Ground-state energy in 3 dimensions of matter with the Gaussian core exp(−1.5r²)

Identical classical particles lie in 3 dimensions at mean density 1, with the pair energy v(r) = exp(−1.5r²). Bound e₀, the infimum of the energy per particle e over all periodic configurations, with any cell and any number of particles in it.

Bounds are rounded outwards (lower ones down, upper ones up). Gaps come from the printed bounds.

Write v = s + w with s ≥ 0 and ŵ ≥ 0. This Gaussian has v̂(0) = (π/1.5)^(3/2) = 3.031, more than v(0) = 1, so take w = v and s = 0. Poisson summation gives
e = b + ½ Σ n s(r) + ½ Σ m ŵ(k),
where n is the mean number of partners at distance r, m ≥ 0 is the Bragg intensity at |k| > 0 (1 for each reciprocal vector of a lattice), and transforms use exp(−2πik·x). Both sums are nonnegative, as in Onsager's argument, so e₀ ≥ b = [ŵ(0) − w(0)]/2 ≈ (3.0310138 − 1)/2, which rounds down to 1.0155069.

Crystals, with the nonzero sum taken over all shells and its tail bounded:
crystal | first two r (n) | first two k (m) | ½ Σ m ŵ | e, at most
bcc | 1.091 (8), 1.26 (6) | 1.122 (12), 1.587 (6) | 0.004566 | 1.020073
fcc | 1.122 (12), 1.587 (6) | 1.091 (8), 1.26 (6) | 0.005069 | 1.020576
ideal hcp | 1.122 (12), 1.587 (6) | 1.029 (1.5), 1.091 (2) | 0.0051742 | 1.020682
A15 | 1 (1.5), 1.118 (6) | 1 (1.5), 1.118 (6) | 0.006063 | 1.021570
simple cubic | 1 (6), 1.414 (12) | 1 (6), 1.414 (12) | 0.0126582 | 1.028166
diamond | 0.866 (4), 1.414 (12) | 0.866 (4), 1.414 (12) | 0.043633 | 1.059140

The sums can't both be small. For any radial Schwartz function g, Σ n g(r) − Σ m ĝ(k) = ĝ(0) − g(0), so g ≤ s and ĝ ≥ −ŵ give Cohn and Kumar's bound e₀ ≥ b + [ĝ(0) − g(0)]/2. One shell, the same in r and k, satisfies this identity for every cubic in x = πr² times e⁻ˣ if 8x² − 42x + 35 = 0 and n = m = eˣ/((4/3)x − 1). The larger root is x = 4.211, so r = 1.1578 and n = 14.61. A cubic can thus gain at most (14.61/2)(0 + 0.0004480), which rounds up to 0.00328. With x = πr² and y = πk², the transform takes x, x², x³ times e⁻ˣ to 1.5 − y, 3.75 − 5y + y², 13.125 − 26.25y + 10.5y² − y³ times e⁻ʸ. So
g = (−0.03766 − 0.008862x + 0.01045x² − 0.001481x³) e⁻ˣ has
ĝ = (−0.031203625 − 0.00451175y − 0.0051005y² + 0.001481y³) e⁻ʸ.
Interval arithmetic proves both inequalities for this pair, which gains 0.0032281875: e₀ ≥ 1.0187.

Optimized polynomials, verified in the same way. Gaps are relative to the correlation energy, 0.4954, by which the upper bound undercuts the 1.5155 of uncorrelated particles. The shells (uncertified) are the first with a weight over 0.001 in the relaxed optimum, the cheapest n, m ≥ 0 that obey Poisson's formula to that degree. No configuration need have them.
degree | r (n) | k (m) | lower bound | gap | seconds
3 | 1.158 (14.6) | 1.158 (14.6) | 1.01877 | 0.26% | 0.04
7 | 1.144 (13.5), 1.918 (33.5) | 1.144 (13.5), 1.918 (33.5) | 1.019261 | 0.16% | 0.06
11 | 1.142 (13.4), 1.886 (27.8) | 1.142 (13.4), 1.886 (27.8) | 1.019303 | 0.16% | 0.08
19 | 1.142 (13.4), 1.871 (25) | 1.142 (13.4), 1.871 (25) | 1.019319 | 0.15% | 0.1
31 | 1.142 (13.4), 1.871 (24.9) | 1.142 (13.4), 1.871 (24.9) | 1.019319 | 0.15% | 0.2
So 1.019319 ≤ e₀ ≤ 1.020073.

On the bcc crystal, the slack n (s − g)/2 or m (ŵ + ĝ)/2 of the last g is shared as 18.6% at r = 1.091, 31.1% at r = 1.26, 2.5% at r = 1.782, 11.2% at k = 1.122, 33.4% at k = 1.587, 1.1% at k = 1.944 and 2.1% farther out.

With the g of degree 31, Σ n (s − g) is at most twice the gap of 0.000754 in any configuration at least as good as the best crystal here. For r ≤ 0.9, s − g ≥ 0.0015, so a particle averages at most 1.1 partners there, where an ideal gas has 3.1.